Entropy of a three-state model with exclusions up to second neighbours on the square lattice

Each site of the infinite square lattice is in one of the states a, b, c. Nearest neighbours may not form the pairs bb, bc or cc, and diagonal neighbours may not form the pair ab, in either order. All allowed configurations have weight 1. Bound κ = lim Z^(1/N), where Z sums these weights on a rectangle of N sites with free boundaries. The entropy per site is ln κ.

Bounds are rounded outwards (lower ones down, upper ones up), and the gaps between them come from the printed numbers.

Let λₙ and μₙ be the growth factors of Z per row on an open strip and on a cylinder, with rows of n sites. Building Z column by column instead uses a matrix S that is symmetric, because the weights are mirror symmetric. Rayleigh's principle for S, with half of a strip as trial vector, gives κ^(n−m) ≥ λₙ/λₘ for odd m < n, and tr Sⁿ gives κⁿ ≤ μₙ for even n (Calkin–Wilf).

Each growth factor is the top eigenvalue of a transfer matrix T. Rows equivalent under spatial symmetry form one class, as do those joined by a slash, which continue alike. Entry (i, j) sums the weights of all rows of class j that can follow one of class i. Rows that are forbidden, or that nothing can follow, are left out.

Strip of 1, on a, b, c: T = [1 1 1; 1 0 0; 1 0 0], so λ₁ = 2.
Strip of 2, on aa, ab, ac: T = [1 0 2; 0 1 1; 1 1 1] has the characteristic factor x² − 2x − 2, so λ₂ = 1 + √3 ≈ 2.7321. Closing it changes nothing, so μ₂ = λ₂.
Strip of 3, on aaa, aab, aac, aba, aca, bab/bac, cac: T = [1 0 2 0 1 0 1; 0 0 0 0 1 0 0; 1 0 1 0 1 0 0; 0 0 0 0 0 3 1; 1 2 2 0 0 3 1; 0 0 0 1 1 0 0; 1 0 0 1 1 0 0] maps (40, 11, 27, 17, 45, 15, 25) to (164, 45, 112, 70, 186, 62, 102), so 102/25 ≤ λ₃ ≤ 112/27. Numerically, λ₃ ≈ 4.1219.
Cylinder of 3, on aaa, aac: T = [1 3; 1 2], so μ₃ = (3 + √13)/2 ≈ 3.3028.
Strip of 4, on aaaa, aaab, aaac, aaba, aaca, abab/abac, acab, acac, baac, caac: T = [1 0 2 0 2 0 0 2 0 1; 0 0 0 0 1 0 0 1 0 0; 1 0 1 0 2 0 0 1 0 0; 0 0 0 0 0 0 1 1 0 0; 1 1 2 0 1 0 1 1 1 1; 0 0 0 0 0 2 1 1 0 0; 0 0 0 1 1 2 1 1 0 0; 1 1 1 1 1 2 1 1 0 0; 0 0 0 0 1 0 0 0 0 0; 1 0 0 0 2 0 0 0 0 0] maps (29, 8, 20, 6, 25, 9, 14, 23, 4, 13) to (178, 48, 122, 37, 156, 55, 86, 143, 25, 79), so 48/8 ≤ λ₄ ≤ 25/4. Numerically, λ₄ ≈ 6.1685.
Cylinder of 4, on aaaa, aaab, aaac, abab/abac, acac: T = [1 0 4 0 2; 0 0 0 0 1; 1 0 3 0 1; 0 0 0 3 1; 1 2 2 3 1] maps (40, 6, 29, 13, 33) to (222, 33, 160, 72, 182), so 33/6 ≤ μ₄ ≤ 222/40. Numerically, μ₄ ≈ 5.5253.
Cylinder of 6, on aaaaaa, aaaaab, aaaaac, aaabab, aaabac, aaacac, aabaac, aacaac, ababab/ababac, abacac, acacac: T = [1 0 6 0 0 6 0 3 0 0 2; 0 0 0 0 0 1 0 0 0 0 1; 1 0 5 0 0 4 0 2 0 0 1; 0 0 0 0 0 0 0 0 0 1 1; 0 0 0 0 1 1 0 0 0 1 1; 1 1 4 0 2 3 1 1 0 1 1; 0 0 0 0 0 1 0 0 0 0 0; 1 0 4 0 0 2 0 2 0 0 0; 0 0 0 0 0 0 0 0 4 3 1; 0 0 0 1 2 1 0 0 4 3 1; 1 3 3 3 6 3 0 0 4 3 1] maps (171, 19, 126, 14, 25, 109, 9, 87, 32, 46, 124) to (2090, 233, 1535, 170, 304, 1337, 109, 1067, 390, 563, 1515), so 109/9 ≤ μ₆ ≤ 1337/109. Numerically, μ₆ ≈ 12.221.

Each eigenvalue lies between a Rayleigh quotient and the largest ratio (Tv)ᵢ/vᵢ of a positive vector (Collatz–Wielandt), and what follows uses those enclosures unrounded, or the exact values. The table takes the best m, and gives the least gap so far in ln κ over the entropy, Δ ≈ 0.414 per site.
n | m | κ ≥ | κ ≤ | gap/Δ | time
2 | 1 | 1.3660 | 1.6529 | 46% | <0.01 s
3 | 1 | 1.4356 | – | 34% | <0.01 s
4 | 3 | 1.4965 | 1.5332 | 5.9% | <0.01 s
5 | 3 | 1.5019 | – | 5.0% | <0.01 s
6 | 5 | 1.5084 | 1.5177 | 1.5% | <0.01 s
7 | 5 | 1.5094 | – | 1.3% | <0.01 s
8 | 7 | 1.5112 | 1.5142 | 0.48% | 0.04 s
9 | 7 | 1.5115 | – | 0.43% | 0.04 s
10 | 9 | 1.5121 | 1.5132 | 0.18% | 0.5 s
11 | 9 | 1.51220 | – | 0.16% | 0.6 s
12 | 11 | 1.51240 | 1.51278 | 0.061% | 9 s

Parity matters here: μ₃^(1/3) = 1.489 is below κ. The trial vector may also weight the states a, b, c along each side of the strip: (5, 1, 4) lifts √(λ₃/λ₁) from 1.4356 to 1.5095, and (3, 1, 3) lifts √(λ₅/λ₃) from 1.50192 to 1.51232.

Altogether 0.41369 ≤ ln κ ≤ 0.41395. With activities exp(∓0.05) for state a, μ₁₂ gives κ ≤ 1.45767 and κ ≤ 1.57088. By convexity, with κ ≥ 1.51240, its share ρ of the sites obeys 0.737 ≤ ρ ≤ 0.759.